Using the spin of an open shell in a 2-RDM bound: 7 electrons in 6 orbitals of the chloromethyl radical with its C–H4 bond stretched to 1.80 Å

The chloromethyl radical (CH₂Cl, SMILES [CH2]Cl), with its C–H4 bond stretched from 1.07 to 1.80 Å. Bond lengths in Å: C–Cl 1.68. We keep 7 electrons in 6 localized ROHF/cc-pVDZ orbitals of the doublet, and freeze the other 18. Filled in the mean field: 1 = s(Cl), 2 = σ(C–Cl), 3 = σ(C–H4). Half filled: 4 = p(C). Empty: 5 = σ*(C–H4), 6 = σ*(C–Cl).

H = Σ h_pq E_pq + ½ Σ (pq|rs)(E_pq E_rs − δ_qr E_ps), where E_pq = a_p†a_q + b_p†b_q, and a and b annihilate up and down electrons. Our bounds are for this finite model, defined by these rounded integrals, with h_pq = h_qp, (pq|rs) = (qp|rs) = (rs|pq) and all others zero. Repulsion integrals under 10 were replaced by their mean field. All energies are in millihartree.
h11 = −3014, h22 = −3398, h33 = −2409, h44 = −2515, h55 = −2159, h66 = −2487, h12 = −275, h13 = 30, h15 = 11, h16 = 193, h23 = −133, h25 = 28, h26 = −66, h35 = −411, h36 = −87, h56 = −81
(11|11) = 623, (11|22) = 406, (11|33) = 198, (11|44) = 271, (11|55) = 210, (11|66) = 400, (22|22) = 670, (22|33) = 327, (22|44) = 441, (22|55) = 344, (22|66) = 566, (33|33) = 509, (33|44) = 385, (33|55) = 500, (33|66) = 340, (44|44) = 531, (44|55) = 395, (44|66) = 455, (55|55) = 528, (55|66) = 360, (66|66) = 544
(12|12) = 22, (14|14) = 13, (16|16) = 45, (23|23) = 12, (24|24) = 24, (25|25) = 16, (26|26) = 130, (34|34) = 28, (35|35) = 161, (36|36) = 17, (45|45) = 22, (46|46) = 27, (56|56) = 22
(11|15) = 18, (11|16) = 37, (11|25) = −23, (11|26) = −102, (11|35) = 39, (11|36) = 23, (11|56) = 22, (22|12) = 42, (22|13) = −11, (22|16) = −71, (22|23) = 20, (22|25) = −21, (22|26) = 17, (22|35) = 103, (22|36) = 31, (22|56) = 12, (33|15) = −15, (33|16) = −32, (33|23) = 14, (33|25) = 30, (33|26) = 73, (33|35) = 12, (44|16) = −42, (44|23) = 22, (44|26) = 101, (44|35) = 127, (44|56) = −16, (55|15) = −14, (55|16) = −33, (55|23) = 11, (55|25) = 28, (55|26) = 79, (66|12) = 18, (66|16) = −47, (66|23) = 17, (66|25) = −15, (66|26) = 47, (66|35) = 115, (66|36) = 18
(12|16) = −27, (12|26) = −18, (16|26) = −12, (16|35) = −14, (23|26) = 16, (23|35) = 22, (23|36) = 10, (23|56) = 10, (24|34) = 14, (24|46) = 23, (25|26) = 13, (25|56) = 10, (26|35) = 43, (26|56) = −15, (34|45) = 23, (34|46) = 10, (36|56) = 17

How cheaply can we narrow the window on the energy E of the lowest doublet, and how much comes from its spin alone? The variational 2-RDM (two-electron reduced density matrix) lower bound, or bootstrap, is a semidefinite program. Its unknowns are the one- and two-body moments (expectation values), and it minimizes ⟨H⟩ under conditions that the true state meets. The moments that it finds, the minimizer, need not be those of any state. They can be taken real, and averaged over spin rotations and the changes of orbitals' signs that leave H unchanged. For an open shell, averaging over rotations makes the program smaller but the bound weaker. We start with the sum rules ⟨N⟩ = 7, ⟨E_pq N⟩ = 7⟨E_pq⟩ and ⟨S²⟩ = ¾, and with ⟨O†O⟩ ≥ 0 for every O that removes two electrons (the P condition), adds two (Q) or moves one (G). Our plan from the start is to take the state with Sz = S in place of the average over rotations. In the first step we compare that with some cheap conditions, and then we set a target for the gap. At each later step we try further conditions, going on to larger ones, up to a limit, if none gains much. We shortlist them by their results, and from that list keep the cheapest that meets the target, or else the cheapest that gains at least three quarters as much as the best.

For orbital 1, say, α1 = a1†a1, β1 = b1†b1, α1′ = 1 − α1, n1 = E11, m1 = 2 − n1, q1 = n1 − 1, S1 is its spin, and z1, s1 and d1 project on zero, single and double occupation. A configuration lists the number of electrons in each orbital. The upper bound comes from a trial state, here the lowest doublet eigenvector, at −12630.803. Its main configurations, with their weights rounded down, are 222100 91.3%, 220120 5.1%, 221110 2.2%, 202102 0.59%, 211111 0.18%, 212101 0.16%. Numbers are computed in floating point unless they are called proved. Proved bounds are rounded outwards. Unproved energies and gains can be off by 1 in their last digit, as we round them so that they add up. Working uses the printed numbers, an expectation value given without working uses the unrounded moments, and a 0 may be a small number rounded.

Step 1. P, Q and G give −12638.473, which leaves a gap of 7.670. We show a few of the moments, rounded, in units of 10⁻⁴. We mostly pick ones that differ a lot from the trial state's, or that a test below depends on.
moment | meaning | trial state | minimizer
d6 | σ*(C–Cl) doubly occupied | 79 | 119
z2 | σ(C–Cl) empty | 68 | 96
m3n5 | holes in σ(C–H4) times electrons in σ*(C–H4) | 2327 | 2640
S2·S3 | spin correlation of σ(C–Cl) and σ(C–H4) | −7 | −28
S3·S4 | spin correlation of σ(C–H4) and p(C) | −100 | −1
S4·S5 | spin correlation of p(C) and σ*(C–H4) | −123 | 2
E53² | a pair from σ(C–H4) to σ*(C–H4) | −4364 | −4674
Against the trial state, the minimizer changes the terms of H that move no electrons by +9.40. Among the others, it saves most on moving a pair from σ(C–H4) to σ*(C–H4) (−4.99), then two electrons from σ(C–Cl) and σ(C–H4) to σ*(C–H4) and σ*(C–Cl) (−2.99), then an electron from σ(C–Cl) to σ*(C–Cl) (−2.66).

In this step we search separately for inequalities that involve the total spin, and reserve up to two numbered tests for them, even if other kinds of test promise more. To find the other numbered tests, we scan thousands of simple inequalities and equations at the minimizer, and pick a few that it breaks, favouring short ones with a large estimated gain.

(1) While σ(C–Cl) holds one electron, the other orbitals have spin 0 or 1, to make ½ in all. Then S2·S = ½(S² + S2² − (S − S2)²) is ¾ or −¼. So S2·S ≥ −¼ s2.
⟨S2·S⟩ = ⟨¾ s2 + S1·S2 + S2·S3 + S2·S4 + S2·S5 + S2·S6⟩ = ¾(45) + (−10) + (−28) + (−24) + (−7) + (−12) ≈ −47
⟨¼ s2 + S2·S⟩ = ¼(45) + (−47) ≈ −36, which is impossible. The trial state gives 19.4. Mixing in 36/55.4 ≈ 65% of the trial state would repair it, so alone it can close at most that much of the gap.

(2) Let T = S2 + S6, the spin of σ(C–Cl) and σ*(C–Cl), and R = S − T. They must couple to spin ½, so T·S = ½(S² + T² − R²) is 0 if T² = 0, and otherwise has these ranges: T² = ¾, −¼ to ¾; T² = 2, −½ to 1. So T² + 3 T·S ≥ 0.
⟨T²⟩ = ⟨¾ s2 + ¾ s6 + 2 S2·S6⟩ = ¾(45) + ¾(25) + 2(−12) = 28.5
⟨T·R⟩ = ⟨S1·S2 + S2·S3 + S2·S4 + S2·S5 + S1·S6 + S3·S6 + S4·S6 + S5·S6⟩ = −10 + (−28) + (−24) + (−7) + (−4) + 12 + (−34) + (−7) = −102
With T·S = T² + T·R, ⟨T² + 3 T·S⟩ = ⟨4 T² + 3 T·R⟩ = 4(28.5) + 3(−102) = −192, which is impossible. The trial state gives 119. So alone it can close at most 192/311 ≈ 62% of the gap.

Erdahl's T1 condition is ⟨O†O + OO†⟩ ≥ 0 for any sum O of products of three annihilators. The three-body terms cancel.
(3) This tests the amplitude for moving an electron from σ(C–H4) to σ*(C–H4) with the T1 operators u = a3b4a5, v = a3b3a4 and w = a4a5b5, writing (u,v) for ⟨u†v + vu†⟩.
(u,u) = ⟨α3β4α5 + α3′β4′α5′⟩ = ⟨¼ m3 + ¼ n5 − ¼ m3q4 − ¼ m3n5 + ¼ q4n5 − ⅓ S3·S4 + ⅓ S3·S5 − ⅓ S4·S5⟩ = ¼(1369) + ¼(1389) − ¼(25) − ¼(2640) + ¼(12) − ⅓(−1) + ⅓(19) − ⅓(2) ≈ 32
(v,v) = ⟨α3β3α4 + α3′β3′α4′⟩ = ⟨½ − ½ m3 + ½ q4 + z3 − ½ m3q4⟩ = 5000 − ½(1369) + ½(−14) + 638 − ½(25) = 4934
(w,w) = ⟨α4α5β5 + α4′α5′β5′⟩ = ⟨½ − ½ q4 − ½ n5 + d5 + ½ q4n5⟩ = 5000 − ½(−14) − ½(1389) + 644 + ½(12) = 4962.5
(u,v) = ⟨a5†b4†b3a4⟩ = ⟨⅙ E53 + ⅙ E53q4 + ⅓ E43E54⟩ = ⅙(−95) + ⅙(−10) + ⅓(−2393) ≈ −815
(u,w) = ⟨−a4†b5†b4a3⟩ = ⟨−⅙ E53 − ⅙ E53q4 − ⅓ E43E54⟩ = −⅙(−95) − ⅙(−10) − ⅓(−2393) ≈ 815
(v,w) = ⟨a5†b5†b3a3⟩ = ⟨½ E53²⟩ = ½(−4674) = −2337
For O = 9u + v − w, (O,O) = 81(32) + 4934 + 4962.5 + 18(−815) − 18(815) − 2(−2337) = −12177.5, which is impossible. The trial state gives 520.

T2 is like T1, but for products of a creator followed by two annihilators. T2′ extends T2 by letting each of its two squares add its own single annihilators, on any of the same orbitals, to O. Braces limit O to some orbitals. Three sets in braces give the orbitals for each of O's three factors. Doublet or quartet limits O to that spin. We can ask that a few orbitals have a positive reduced density matrix, with only the electron numbers and spins that the other orbitals can complete. Its higher moments are new unknowns, shared with any other condition on those orbitals.
A condition's cost is its number of Lagrange multipliers: one for an equation or inequality, and r(r + 1)/2 for each spin block with r rows, which makes 2034 for P, Q and G. Its least eigenvalue is that of its matrix at the current minimizer, in the moments' units, with a row for each distinct product of operators. Its gain is the rise in the bound when we add it and solve again. A density matrix has a row for each allowed state. Higher moments are chosen to make the least eigenvalue as large as possible, even where kept conditions share them.
Instead of averaging over rotations, we can take the member |ψ⟩ of the multiplet with Sz = S. Its up and down moments are then separate unknowns, the sum rules say that N↑ − 4, N↓ − 3 and S₊ = Σ a_p†b_p annihilate it, and each block has one change in Sz instead of one spin.
To search for good orbitals for a type of condition, we estimate the gains of many choices, solve with up to three of the most promising, and list the best. Other candidates may just take the orbitals of a numbered test. In all we solve with 14 conditions, and list 11.
condition | cost | least eigenvalue | gain
(3) alone | 1 | – | 2.934
(2) alone | 1 | – | 0.192
(1) alone | 1 | – | 0.054
(1) for every choice of orbitals | 6 | – | 0.147
(2) for every choice of orbitals | 15 | – | 0.195
density matrix of {3,4,5} | 104 | −25 | 3.212
quartet T1 | 210 | −19 | 0.421
density matrix of {3,4,5,6} | 846 | −8.2 | 4.364
quartet T2 on {2,3,4,5,6} | 1275 | −125 | 3.612
T2′ on {2,3,4,5,6}†{3,5}{3,4,5} | 1395 | −353 | 3.983
P, Q and G for Sz = S | 5772 | – | 5.946
Taking Sz = S gains most in this table, but we put a low cap on the others' cost. Adding all of T1 instead would gain 6.753 at a cost of 2695. As planned, we take Sz = S from now on, and the gap falls to 1.724. We set a target of 0.3.

Step 2. The unit is now 10⁻⁵.
moment | meaning | trial state | minimizer
m3n6 | holes in σ(C–H4) times electrons in σ*(C–Cl) | 595 | 1449
q4n6 | excess electrons in p(C) times electrons in σ*(C–Cl) | 0 | 105
α4 − β4 | spin density of p(C) | 96697 | 96406
α5 − β5 | spin density of σ*(C–H4) | 1342 | 1585
E62E53 | electrons from σ(C–Cl) to σ*(C–Cl) and from σ(C–H4) to σ*(C–H4) | −8311 | −9525

(4) X = α4 + β4 − α6 takes integer values, so X(X − 1) ≥ 0.
⟨½X(X − 1)⟩ = ⟨α6 + α4β4 − α4α6 − β4α6⟩ = 1177 + 7 − 868 − 374 = −58, which is impossible. The trial state gives 0.

(5) In a doublet, the spins of σ(C–Cl) and σ*(C–Cl) are correlated equally along every axis, since 3 S2z S6z − S2·S6 has spin 2, which can't couple ½ to ½.
⟨3 S2z S6z − S2·S6⟩ = ⟨−½ α2′α6 + ½ β2′α6 + ½ α2′β6 + a2†b6†b2a6 − ½ β2′β6⟩ = −½(931) + ½(901) + ½(750) + 48 − ½(937) = −60.5, which is impossible.

Spin-resolved P, Q and G count only the part of O|ψ⟩ whose spin equals its Sz = M ≥ 0. With O′ = [S₊, O] and O″ = [S₊, O′], its squared norm is ⟨O†O⟩ − ⟨O′†O′⟩/(2M + 2) + ⟨O″†O″⟩/(2(2M + 2)(2M + 3)). The quadrupole sum rules say that all two-body operators of spin 2 have zero expectation in a doublet.
We solve with 14 conditions, and list 11.
condition | cost | least eigenvalue | gain
(4) alone | 1 | – | 0.007
density matrix of {4,6} | 26 | – | 0.008
quadrupole sum rules | 120 | – | 0.281
T2′ on {3,6}†{6}{3,5} | 362 | −235 | 0.045
T1 on {2,3}{3,5,6}{3,5,6} | 400 | −304 | 0.616
T1 on {2,3,5,6} | 620 | −340 | 0.746
spin-resolved P | 786 | −101 | 0.047
spin-resolved Q | 786 | −102 | 0.078
density matrices of {2,3,5}, {2,3,6}, {2,5,6} and {3,5,6} | 872 | – | 0.763
T2 on {3,5,6}†{2,6}{2,3,6} | 1212 | −281 | 0.294
spin-resolved G | 3294 | −296 | 0.521
We keep T1 on {2,3}{3,5,6}{3,5,6}, and the gap falls to 1.108.

Step 3. The unit is now 10⁻⁴.
moment | meaning | trial state | minimizer
m3n6 | holes in σ(C–H4) times electrons in σ*(C–Cl) | 60 | 90
n5n6 | electrons in σ*(C–H4) times electrons in σ*(C–Cl) | 52 | 93
α4 − β4 | spin density of p(C) | 9670 | 9649
α5 − β5 | spin density of σ*(C–H4) | 134 | 150
E62E53 | electrons from σ(C–Cl) to σ*(C–Cl) and from σ(C–H4) to σ*(C–H4) | −831 | −903

(6) In a doublet, the spins of σ(C–Cl) and σ(C–H4) are correlated equally along every axis, since S2·S3 − 3 S2z S3z has spin 2, which can't couple ½ to ½.
⟨S2·S3 − 3 S2z S3z⟩ = ⟨−½ α2′α3′ + ½ β2′α3′ + ½ α2′β3′ − a2†b3†b2a3 − ½ β2′β3′⟩ = −½(8) + ½(13) + ½(22) − 7 − ½(23) = −5, which is impossible.

We solve with 14 conditions, and list 10.
condition | cost | least eigenvalue | gain
quadrupole sum rules | 120 | – | 0.192
T1 on {2,3,5,6} | 620 | −6.6 | 0.130
density matrices of {1,2,3}, {2,3,6} and {2,4,6} | 654 | – | 0.169
spin-resolved P | 786 | −6.1 | 0.027
spin-resolved Q | 786 | −7.7 | 0.053
density matrices of {2,3,5}, {2,3,6}, {2,5,6} and {3,5,6} | 872 | – | 0.232
T2 on {1,2,3,5,6}†{4}{2,6} | 1040 | −13 | 0.101
T2′ on {2,6}†{4}{2,3,5,6} | 1262 | −14 | 0.100
T1 on {4}{2,3,4,6}{1,2,3,5,6} | 1350 | −16 | 0.320
spin-resolved G | 3294 | −20 | 0.309
We keep T1 on {4}{2,3,4,6}{1,2,3,5,6}, and the gap falls to 0.788.

Step 4. The unit is now 10⁻⁵.
moment | meaning | trial state | minimizer
m1m3 | holes in s(Cl) times holes in σ(C–H4) | 65 | 193
m1n5 | holes in s(Cl) times electrons in σ*(C–H4) | 73 | 241
α4 − β4 | spin density of p(C) | 96697 | 96607
α5 − β5 | spin density of σ*(C–H4) | 1342 | 1424
E62E53 | electrons from σ(C–Cl) to σ*(C–Cl) and from σ(C–H4) to σ*(C–H4) | −8311 | −9054
Against the trial state, the minimizer changes the terms of H that move no electrons by +1.46. Among the others, it saves most on moving two electrons from σ(C–Cl) and σ(C–H4) to σ*(C–H4) and σ*(C–Cl) (−0.64), then a pair from s(Cl) to σ*(C–Cl) (−0.32), then two electrons from s(Cl) and σ(C–H4) to σ*(C–H4) and σ*(C–Cl) (−0.21).

(7) In a doublet, the spins of s(Cl) and p(C) are correlated equally along every axis, since S1·S4 − 3 S1z S4z has spin 2, which can't couple ½ to ½.
⟨S1·S4 − 3 S1z S4z⟩ = ⟨½ α1′α4 − ½ β1′α4 − ½ α1′β4 − a1†b4†b1a4 + ½ β1′β4⟩ = ½(113) − ½(126) − ½(26) − 11 + ½(19) = −21, which is impossible.

We solve with 17 conditions, and list 12.
condition | cost | least eigenvalue | gain
quadrupole sum rules | 120 | – | 0.055
density matrix of {1,2,3} | 218 | – | 0.040
T1 on {2,3,5,6} | 620 | −41 | 0.074
density matrices of {1,2,3}, {1,2,4} and {3,4,5} | 654 | – | 0.059
spin-resolved Q | 786 | −45 | 0.043
spin-resolved P | 786 | −39 | 0.013
T1 on {2,3,5}{2,3,5}{1,3,5,6} | 1178 | −61 | 0.187
T2′ on {2,3,5,6}†{5}{2,3,5} | 1404 | −12 | 0.002
T2 on {1,2,6}†{2,3,5}{2,3,5} | 1422 | −28 | 0.020
T1 on {1,2,3,5,6} | 2660 | −77 | 0.377
spin-resolved G | 3294 | −149 | 0.143
T2 on {1,2,3,5,6}†{3,5}{2,3,5} | 3320 | −51 | 0.094
We keep T1 on {1,2,3,5,6}, and the gap falls to 0.411.

Step 5. The unit is now 10⁻⁴.
moment | meaning | trial state | minimizer
s4 | p(C) singly occupied | 10000 | 9996
α3 − β3 | spin density of σ(C–H4) | 170 | 174
α4 − β4 | spin density of p(C) | 9670 | 9663
E34E54 | electrons from p(C) to σ(C–H4) and from p(C) to σ*(C–H4) | 0 | −5
E62E53 | electrons from σ(C–Cl) to σ*(C–Cl) and from σ(C–H4) to σ*(C–H4) | −831 | −880

(8) In a doublet, the spins of σ(C–H4) and σ*(C–H4) are correlated equally along every axis, since S3·S5 − 3 S3z S5z has spin 2, which can't couple ½ to ½.
⟨S3·S5 − 3 S3z S5z⟩ = ⟨½ α3′α5 − ½ β3′α5 − ½ α3′β5 − a3†b5†b3a5 + ½ β3′β5⟩ = ½(561.6) − ½(673.6) − ½(521.1) − (−26.1) + ½(580) = −0.45, which is impossible.

(9) This tests the amplitude for moving two electrons from p(C) to σ(C–H4) and σ*(C–H4) with the T1 operators u = a3a4b4, v = a3b3a5, w = a2a3b6 and x = b3a5a6.
(u,u) = ⟨α3α4β4 + α3′α4′β4′⟩ = ⟨α3′ − α3′α4 − α3′β4 + α4β4⟩ = 564 − 564 − 2 + 2 = 0
(v,v) = ⟨α3β3α5 + α3′β3′α5′⟩ = ⟨α5 + α3′β3′ − α3′α5 − β3′α5⟩ = 722 + 521 − 562 − 674 = 7
(w,w) = ⟨α2α3β6 + α2′α3′β6′⟩ = ⟨β6 + α2′α3′ − α2′β6 − α3′β6⟩ = 98 + 7 − 71 − 13 = 21
(x,x) = ⟨β3α5α6 + β3′α5′α6′⟩ = ⟨β3′ − β3′α5 − β3′α6 + α5α6⟩ = 738 − 674 − 20 + 13 = 57
(u,v) = ⟨−a5†b3†b4a4⟩ = 3
(u,w) = ⟨−a2†b6†b4a4⟩ = 2
(u,x) = 0
(v,w) = ⟨a2†b6†b3a5⟩ = −2
(v,x) = ⟨−a6†a3β3′ + a6†a3α5⟩ = −9 + (−1) = −10
(w,x) = 0
For O = 12u − 5v − w − x, (O,O) = 144(0) + 25(7) + 21 + 57 − 120(3) − 24(2) − 24(0) + 10(−2) + 10(−10) + 2(0) = −275, which is impossible. The trial state gives 96. So alone it can close at most 275/371 ≈ 74% of the gap.

We solve with 17 conditions, and list 12. From a long list like this one we also drop some at random, but never the best of all.
condition | cost | least eigenvalue | gain
(9) alone | 1 | – | 0.007
(9) with any coefficients | 10 | −1.6 | 0.007
quadrupole sum rules | 120 | – | 0.036
density matrix of {1,2,4} | 218 | – | 0.012
spin-resolved Q | 786 | −1.0 | 0.018
spin-resolved P | 786 | −0.61 | 0.003
density matrices of {1,2,4}, {1,2,5}, {1,4,6} and {3,4,5} | 872 | – | 0.034
T2 on {3,4,5,6}†{3,4,5}{3,4,5} | 2508 | −2.6 | 0.005
T1 on {2,3,4,5,6} | 2660 | −3.5 | 0.030
spin-resolved G | 3294 | −2.7 | 0.049
all of T1 | 8610 | −4.1 | 0.052
T2′ on {1,2,3,5,6}†{2,3,5}{3,5,6} | 13140 | −5.2 | 0.133
We keep T2′ on {1,2,3,5,6}†{2,3,5}{3,5,6}, and the gap falls to 0.278.

That meets the target. All three spin-resolved conditions and the quadrupole sum rules, in place of our additions, would leave 1.086. Leaving out each addition in turn would lose 0.000, 0.037, 0.077 and 0.133. So T1 on {2,3}{3,5,6}{3,5,6}, the costliest that the target can spare, could now be dropped, which would save 400 and leave a gap of 0.278. For comparison, P, Q and G for Sz = S would leave 0.359 with all of T1 at a cost of 8610, or 0.015 with all of T2′ at a cost of 109632.

For the conditions that we kept, the Lagrange multipliers write H as a constant plus terms with nonnegative expectation values (a sum-of-squares certificate, too long to print). Rounding them and the trial state, checking in exact arithmetic and rounding the result outwards proves −12631.081 ≤ E ≤ −12630.802.
Evaluating the certificate in the trial state shows where the remaining gap is, rounded so as to add up: 0.003 in P, 0.021 in Q, 0.130 in G, 0.031 in T1 on {4}{2,3,4,6}{1,2,3,5,6}, 0.024 in T1 on {1,2,3,5,6} and 0.069 in T2′ on {1,2,3,5,6}†{2,3,5}{3,5,6}. The other condition has under 0.001.